Casimir inequalities for a spin-(5/2, ½, ½, 1) Heisenberg strip with four sites, one square and four hexagons per cell

Each cell n ∈ ℤ has spins aₙ, bₙ, cₙ and dₙ of lengths 5/2, ½, ½ and 1 (ħ = 1), and

H = Σₙ [aₙ·bₙ + aₙ·dₙ + bₙ·cₙ + cₙ·dₙ + bₙ·aₙ₊₁ + dₙ·cₙ₊₁].

Bound the ground-state energy per cell, e, in exact rationals by adding angular momenta.

Bounds and percentage ranges are rounded outwards (lower ends down, upper ends up). The gap and percentages come from the printed bounds.

Averaged over n, let x = ⟨aₙ·bₙ⟩, y = ⟨aₙ·dₙ⟩, z = ⟨bₙ·cₙ⟩, u = ⟨cₙ·dₙ⟩, v = ⟨bₙ·aₙ₊₁⟩ and w = ⟨dₙ·cₙ₊₁⟩, so that e = x + y + z + u + v + w. A block here is two groups of spins, with one coupling inside each and one between them. The pairs in a group of total length A add up to [A(A + 1) − Σs(s + 1)]/2, and groups of lengths A ≥ B have a scalar product in [−B(A + 1), AB]. A block's lowest level is a linear inequality on the means, and a linear program combines these.

Single bonds give x ≥ −7/4, y ≥ −7/2, z ≥ −3/4, u ≥ −1, v ≥ −7/4 and w ≥ −1, so e ≥ −7/4 − 7/2 − 3/4 − 1 − 7/4 − 1 = −39/4 = −9.75.

Blocks of three spins:
- b₁·(a₁ + c₁) ≥ −½×(3 + 1), so x + z ≥ −2 (the last optimum had −5/2).
- b₁·(a₁ + a₂) ≥ −½×(5 + 1), so x + v ≥ −3 (was −7/2).
- d₁·(a₁ + c₁) ≥ −1×(3 + 1), so y + u ≥ −4 (was −9/2).
- d₁·(a₁ + c₂) ≥ −1×(3 + 1), so y + w ≥ −4 (was −9/2).
- b₁·(c₁ + a₂) ≥ −½×(3 + 1), so z + v ≥ −2 (was −5/2).
- c₂·(d₁ + d₂) ≥ −½×(2 + 1), so u + w ≥ −3/2 (was −2).
Then e = (1/2)(x + z) + (1/2)(x + v) + (1/2)(y + u) + (1/2)(y + w) + (1/2)(z + v) + (1/2)(u + w) ≥ −1 − 3/2 − 2 − 2 − 1 − 3/4 = −33/4 = −8.25. An optimal point is x = −3/2, y = −13/4, z = −1/2, u = −3/4, v = −3/2, w = −3/4.

Blocks of four spins:
- b₁·(a₁ + c₁ + a₂) ≥ −½×(11/2 + 1), so x + z + v ≥ −13/4 (was −7/2).
- d₁·(a₁ + c₁ + c₂) ≥ −1×(7/2 + 1), so y + u + w ≥ −9/2 (was −19/4).
Then e = (x + z + v) + (y + u + w) ≥ −13/4 − 9/2 = −31/4 = −7.75. An optimal point is x = −5/4, y = −7/2, z = −3/4, u = −1/2, v = −5/4, w = −1/2. Such blocks of five or six gain nothing in x, y, z, u, v and w alone.

All two-group blocks of up to six among seven consecutive spins (ordered a₁, b₁, c₁, d₁, a₂, …), with 24 unknowns, stay at −31/4.

From above, take products of blocks in which two groups at full length are coupled to their least total spin. The projection theorem gives the moments, and a bond between blocks has their product. Periods of 1 and 2 cells were searched.
- Single spins, repeated every cell: point a₁, c₁ up and b₁, d₁ down. Then x = −5/4, y = −5/2, z = −1/4, u = −1/2, v = −5/4 and w = −1/2, so e ≤ −25/4 = −6.25.
- Pairs, repeated every cell: couple a₁ with d₁ to total spin 3/2, pointing up, so that ⟨a₁·d₁⟩ = −7/2, ⟨aᶻ₁⟩ = 21/10 and ⟨dᶻ₁⟩ = −3/5; point c₁ up and b₁ down. Then x = −21/20, y = −7/2, z = −1/4, u = −3/10, v = −21/20 and w = −3/10, so e ≤ −129/20 = −6.45.
- Up to five spins, repeated every cell: couple a₁ + c₁ (spin 3) with b₁ + d₁ (spin 3/2) to total spin 3/2, pointing up, so that ⟨a₁·b₁⟩ = −5/3, ⟨a₁·d₁⟩ = −10/3, ⟨b₁·c₁⟩ = −1/3, ⟨c₁·d₁⟩ = −2/3, ⟨aᶻ₁⟩ = 2, ⟨cᶻ₁⟩ = 2/5, ⟨bᶻ₁⟩ = −3/10 and ⟨dᶻ₁⟩ = −3/5. Then x = −5/3, y = −10/3, z = −1/3, u = −2/3, v = −3/5 and w = −6/25, so e ≤ −171/25 = −6.84.

Numerically, locally translation-invariant density matrices on 8 spins certify e ≥ −7.634 (2 s for the best cluster tried), and a matrix-product state of bond dimension 32 certifies e ≤ −7.554 (1 s). The gap between the rational bounds −31/4 and −171/25 is 0.910, about 12% of |e| ≈ 7.554. By the numerical bounds, the rational lower bound's own error is 12 to 22% of that gap.

The matrix-product state has x = −1.444, y = −3.233, z = −0.275, u = −0.601, v = −1.423 and w = −0.578 (uncertified). Its excess over −31/4, which includes its own error, is the sum of each inequality's slack times its multiplier:

inequality | slack | multiplier | product
x + z + v ≥ −13/4 | 0.108 | 1 | 0.108
y + u + w ≥ −9/2 | 0.088 | 1 | 0.088

These products, from the rounded means, add up to 0.196.

With coupling J on the w bonds, e = x + y + z + u + v + Jw. The inequalities above give:

J | optimal x, y, z, u, v, w | e ≥
0 to 1 | −5/4, −7/2, −3/4, −1/2, −5/4, −1/2 | −29/4 − (1/2)J
1 to 4 | −5/4, −3, −1/4, −1/2, −7/4, −1 | −27/4 − J